Bounds on He₄H⁷⁺ (centred tetrahedron, R = 0.8 bohr) carried over from other molecules

Two electrons move in the continuum around fixed nuclei: He(1), He(2), He(3) and He(4) form a regular tetrahedron, at a distance R from H at its centre, where R = 0.8. In atomic units Ĥ = h₁ + h₂ + 1/r₁₂, with h = −∇²/2 − 1/r_H − 2/r_He(1) − 2/r_He(2) − 2/r_He(3) − 2/r_He(4). Energies omit the nuclear repulsion, 4·2/0.8 + 6·4/1.3064 ≈ 28.371. The point group is Td, with H at (0, 0, 0) and He(1) at (0.46, 0.46, 0.46) and the others placed by symmetry. How well do certified results for other charges and sizes bound the energy E of its lowest singlet and triplet, with no new integral?

Bounds are rounded outwards (lower ones down, upper ones up), with L/κ and its weighted sum rounded down and the cost of missing charge up. Percentages come from the printed numbers.

Let another molecule have the certified lower bound L, and fit on some of these centres when enlarged κ times. Scaling gives κT − ΣZ/r + 1/r₁₂ ≥ L/κ with its charges Z, where T is the kinetic energy. Averaging over equivalent placings shares those charges out. From a library of solved molecules of comparable charge and size, a linear program picks some, with weights w that use no more repulsion than Ĥ has (Σw ≤ 1), and leave a share t = 1 − Σwκ ≥ 0 of T. If charges totalling z are missing once w is rounded down, they and tT are bounded like a hydrogenic atom, which costs z²/t for singlets and 5z²/(8t) for triplets. Then E is at least Σ wL/κ less that cost. Each row names a molecule, its charges and the centres that it is put on, and κ is the first two centres' distance here over that in the molecule (rounded up if irrational).

singlets of diatomics | L | κ | Z at H | Z at He(1) | L/κ | w
Li₂⁴⁺ (3, 3) on H, He(1) | −13.512 | 0.8/1.25 = 0.64 | 3 | 0.75 | −21.113 | 0.275
B₂⁸⁺ (5, 5) on He(1), He(2) | −32.327 | 1.306395/1.25 ≈ 1.04512 | 0 | 2.5 | −30.932 | 0.499
B₂⁸⁺ (5, 5) on He(1), He(2) | −34.558 | 1.306395/1 ≈ 1.3064 | 0 | 2.5 | −26.453 | 0.2
N₂¹²⁺ (7, 7) on H, He(1) | −79.698 | 0.8/0.5 = 1.6 | 7 | 1.75 | −49.812 | 0.025
weighted sum |  | 0.99879488 | 1 | 1.9975 | −27.7771 | 0.999

With z = 4·0.0025 and t = 0.00120512, E ≥ −27.7771 − 0.0830 = −27.8601.

singlets of up to four centres | L | κ | Z at H | Z at He(1) | L/κ | w
He₄⁶⁺ (2, 2, 2, 2) on He(1), He(2), He(3), He(4) | −10.481 | 1.306395/2 ≈ 0.6532 | 0 | 2 | −16.046 | 1
weighted sum |  | 0.6532 | 0 | 2 | −16.0460 | 1

With z = 1 and t = 0.3468, E ≥ −16.0460 − 2.8836 = −18.9296.

singlets of up to five centres | L | κ | Z at H | Z at He(1) | L/κ | w
H₅³⁺ (1, 1, 1, 1, 1) on H, He(1), He(2), He(3), He(4) | −6.095 | 0.8/1.25 = 0.64 | 1 | 1 | −9.524 | 0.293
HeH₄⁴⁺ (2, 1, 1, 1, 1) on H, He(1), He(2), He(3), He(4) | −10.474 | 0.8/1 = 0.8 | 2 | 1 | −13.093 | 0.059
He₅⁸⁺ (2, 2, 2, 2, 2) on H, He(1), He(2), He(3), He(4) | −15.650 | 0.8/1.25 = 0.64 | 2 | 2 | −24.454 | 0.293
Li₄¹⁰⁺ (3, 3, 3, 3) on He(1), He(2), He(3), He(4) | −35.151 | 1.306395/0.8 ≈ 1.633 | 0 | 3 | −21.526 | 0.353
weighted sum |  | 0.998689 | 0.997 | 1.997 | −18.3268 | 0.998

With z = 0.003 + 4·0.003 and t = 0.001311, E ≥ −18.3268 − 0.1717 = −18.4985. From above, the library's best singlet trial function for this shape, that of H₅³⁺ (1, 1, 1, 1, 1) on H, He(1), He(2), He(3), He(4), with κ = 0.64, has T ≤ 1.812, 1/r₁₂ ≤ 0.762 and Σ1/r ≥ 2.490 at H and 1.544 at He(1)/He(2)/He(3)/He(4), so E ≤ 1.812/0.64² + (0.762 − 2.490 − 8·1.544)/0.64 ≤ −17.576.

triplets of diatomics | L | κ | Z at H | Z at He(1) | L/κ | w
Be₂⁶⁺ (4, 4) on He(1), He(2) | −20.686 | 1.306395/1.5 = 0.87093 | 0 | 2 | −23.752 | 0.653
B₂⁸⁺ (5, 5) on He(1), He(2) | −32.235 | 1.306395/1.25 ≈ 1.04512 | 0 | 2.5 | −30.844 | 0.144
CB⁹⁺ (6, 5) on H, He(1) | −46.157 | 0.8/0.6 = 4/3 | 6 | 1.25 | −34.618 | 0.166
N₂¹²⁺ (7, 7) on He(1), He(2) | −65.329 | 1.306395/0.8 ≈ 1.633 | 0 | 3.5 | −40.006 | 0.035
weighted sum |  | 299310871/300000000 | 0.996 | 1.996 | −27.0984 | 0.998

With z = 0.004 + 4·0.004 and t = 689129/300000000, E ≥ −27.0984 − 0.1089 = −27.2073.

triplets of up to four centres | L | κ | Z at H | Z at He(1) | L/κ | w
He₄⁶⁺ (2, 2, 2, 2) on He(1), He(2), He(3), He(4) | −13.030 | 1.306395/1.25 ≈ 1.04512 | 0 | 2 | −12.468 | 0.08
He₄⁶⁺ (2, 2, 2, 2) on He(1), He(2), He(3), He(4) | −9.861 | 1.306395/2 ≈ 0.6532 | 0 | 2 | −15.097 | 0.919
weighted sum |  | 0.6839004 | 0 | 1.998 | −14.8716 | 0.999

With z = 1 + 4·0.002 and t = 0.3160996, E ≥ −14.8716 − 2.0090 = −16.8806.

triplets of up to five centres | L | κ | Z at H | Z at He(1) | L/κ | w
H₅³⁺ (1, 1, 1, 1, 1) on H, He(1), He(2), He(3), He(4) | −5.202 | 0.8/1.25 = 0.64 | 1 | 1 | −8.129 | 0.293
HeH₄⁴⁺ (2, 1, 1, 1, 1) on H, He(1), He(2), He(3), He(4) | −8.527 | 0.8/1 = 0.8 | 2 | 1 | −10.659 | 0.059
He₅⁸⁺ (2, 2, 2, 2, 2) on H, He(1), He(2), He(3), He(4) | −14.164 | 0.8/1.25 = 0.64 | 2 | 2 | −22.132 | 0.293
Li₄¹⁰⁺ (3, 3, 3, 3) on He(1), He(2), He(3), He(4) | −30.619 | 1.306395/0.8 ≈ 1.633 | 0 | 3 | −18.751 | 0.353
weighted sum |  | 0.998689 | 0.997 | 1.997 | −16.1145 | 0.998

With z = 0.003 + 4·0.003 and t = 0.001311, E ≥ −16.1145 − 0.1073 = −16.2218. From above, the library's best triplet trial function for this shape, that of H₅³⁺ (1, 1, 1, 1, 1) on H, He(1), He(2), He(3), He(4), with κ = 0.64, has T ≤ 2.173, 1/r₁₂ ≤ 0.522 and Σ1/r ≥ 2.017 at H and 1.469 at He(1)/He(2)/He(3)/He(4), so E ≤ 2.173/0.64² + (0.522 − 2.017 − 8·1.469)/0.64 ≤ −15.393.

Solving this system directly shows the losses. In brackets is each bound's distance from the direct upper bound, relative to the ionization energy (the ion's ground energy, from a separate trial function, less this level's upper bound: −9.477 + 17.691 = 8.214 for ¹A₁, −9.477 + 15.547 = 6.070 for ³T₂):

spin | direct enclosure | direct, without electron repulsion | carried lower bounds | carried upper bound
singlet | [−17.6920630, −17.6919895] | −18.956 (15%) | −27.8601 (124%), −18.9296 (15%), −18.4985 (9.8%) | −17.576 (1.4%)
triplet | [−15.5473337, −15.5472428] | −16.402 (14%) | −27.2073 (192%), −16.8806 (22%), −16.2218 (11%) | −15.393 (2.5%)

The carried bounds alone put the triplet at least 1.3542 above the singlet.